8 particles with the Yukawa repulsion exp(−5r)/r in a periodic 3D cell

8 identical classical particles lie in a periodic cell of volume 8, which is a 1 : 1 : 2 box. They and their images interact by v(r) = exp(−5r)/r. Enclose e₀, the least value of the energy per particle e.

Bounds, including the one on the difference from the infinite crystal, are rounded outwards (lower ones down, upper ones up). Gaps come from the printed bounds.

The edges are 1.587, 1.587, 3.175, and the wave exp(2πik·x) with indices (n₁ n₂ n₃) has k² = q/10.079, where q = 4n₁² + 4n₂² + n₃². Take Ewald's split v = s + w with s = ∫ exp(−τr²) exp(−6.25/τ) dτ/√(πτ) over τ > π, and let a hat denote the Fourier transform. Then e = b + ½ Σ s(r) + ½ Σ m ŵ(k). The first sum is over a particle's partners and images, averaged over particles, and the second over k ≠ 0, with m = |Σ exp(2πik·x)|²/64. The constant is b = [ŵ(0) − w(0)]/2 = 0.01278814. Both sums are nonnegative, and a particle's own images give 1.47×10⁻⁵, so e₀ ≥ 0.01280.

A Bravais lattice fits if its reciprocal basis has integer indices with determinant ±8. The best found are:
basis | q | first three r (partners) | ½ Σ s | ½ Σ m ŵ | e, at most
(1 1 2) (1 −1 2) (1 1 −2) | 12, 12, 12 | 1.122 (12), 1.587 (6), 1.944 (24) | 0.005167351 | 0.002672433 | 0.02062793
(1 1 1) (1 −1 −2) (1 −1 2) | 9, 12, 12 | 1.012 (4), 1.122 (4), 1.286 (4) | 0.00671 | 0.00329 | 0.02279
(1 0 2) (1 −1 −2) (1 1 −2) | 8, 12, 12 | 0.972 (4), 1.122 (4), 1.485 (8) | 0.00832 | 0.00394 | 0.02505
(1 −1 0) (1 0 3) (1 1 −2) | 8, 13, 12 | 0.931 (2), 0.972 (2), 1.223 (6) | 0.008953 | 0.003993 | 0.02574
None of 304 numerical descents beats the first.

Following Delsarte and Yudin, move a function g(x) = Σ g_k cos(2πk·x)/8 from the first sum to the second. Both stay nonnegative if g lies below s summed over images and g_k ≥ −ŵ(k), and the bound rises by [g₀ − g(0)]/2. Linear programs find g, and Taylor bounds on boxes prove the inequality. Gaps are relative to the 0.00784 between b and the upper bound. Unused waves have g_k = 0, so their ½ Σ m ŵ is dropped, which is listed for the best trial on the same scale. The relaxed (dual) optimum can give an unused wave an impossible m ≤ −0.002, and the first with k² < 5.5 is named.
q up to | waves | lower bound | gap | dropped | violated | seconds
1 | 2 | 0.01345 | 92% | 34% | m(0 0 2) = −0.71 | 0.09
5 | 16 | 0.01766 | 38% | 34% | m(1 0 2) = −0.21 | 0.2
12 | 46 | 0.020220 | 5.2% | 5.2% | – | 0.2
24 | 140 | 0.02062459 | 0.043% | under 0.1% | – | 0.07 (second of two passes)
36 | 232 | 0.02062779 | 0.0018% | under 0.1% | – | 0.08 (second of two passes)
So 0.02062779 ≤ e₀ ≤ 0.02062793. The smallest gaps also reflect the solver's tolerance, which tightens from row to row.

Some waves of the best certificate, with m averaged over those related by symmetry (uncertified; 0 means zero within the solvers' tolerance):
indices | number | q | k | ŵ | ŵ + g_k | m, relaxed | m, trial
(0 0 1) | 2 | 1 | 0.315 | 0.0435 | 0.0563 | 0 | 0
(0 0 2) | 2 | 4 | 0.630 | 0.0121 | 0.0136 | 0 | 0
(1 0 0) | 4 | 4 | 0.630 | 0.0121 | 0.0133 | 0 | 0
(1 0 1) | 8 | 5 | 0.704 | 0.00811 | 0.00769 | 0 | 0
(1 0 2) | 8 | 8 | 0.891 | 0.00252 | 0.000801 | 0 | 0
(1 1 0) | 4 | 8 | 0.891 | 0.00252 | 0.00023 | 0 | 0
(0 0 3) | 2 | 9 | 0.945 | 0.00173 | 2.1×10⁻⁵ | 0 | 0
(1 1 1) | 8 | 9 | 0.945 | 0.00173 | 4.8×10⁻⁶ | 0 | 0
(1 1 2) | 8 | 12 | 1.091 | 0.000567 | 0 | 1 | 1
(1 0 3) | 8 | 13 | 1.136 | 0.000394 | 3.2×10⁻⁶ | 0 | 0
(0 0 4) | 2 | 16 | 1.260 | 0.000134 | 0 | 1 | 1
(2 0 0) | 4 | 16 | 1.260 | 0.000134 | 0 | 1 | 1
(1 1 3) | 8 | 17 | 1.299 | 9.38×10⁻⁵ | 3.6×10⁻⁶ | 0 | 0
(2 0 1) | 8 | 17 | 1.299 | 9.38×10⁻⁵ | 4.0×10⁻⁶ | 0 | 0

The infinite fcc crystal has e = 0.020627924. The trial matches that, and nothing in this cell is more than 1.4×10⁻⁷ lower.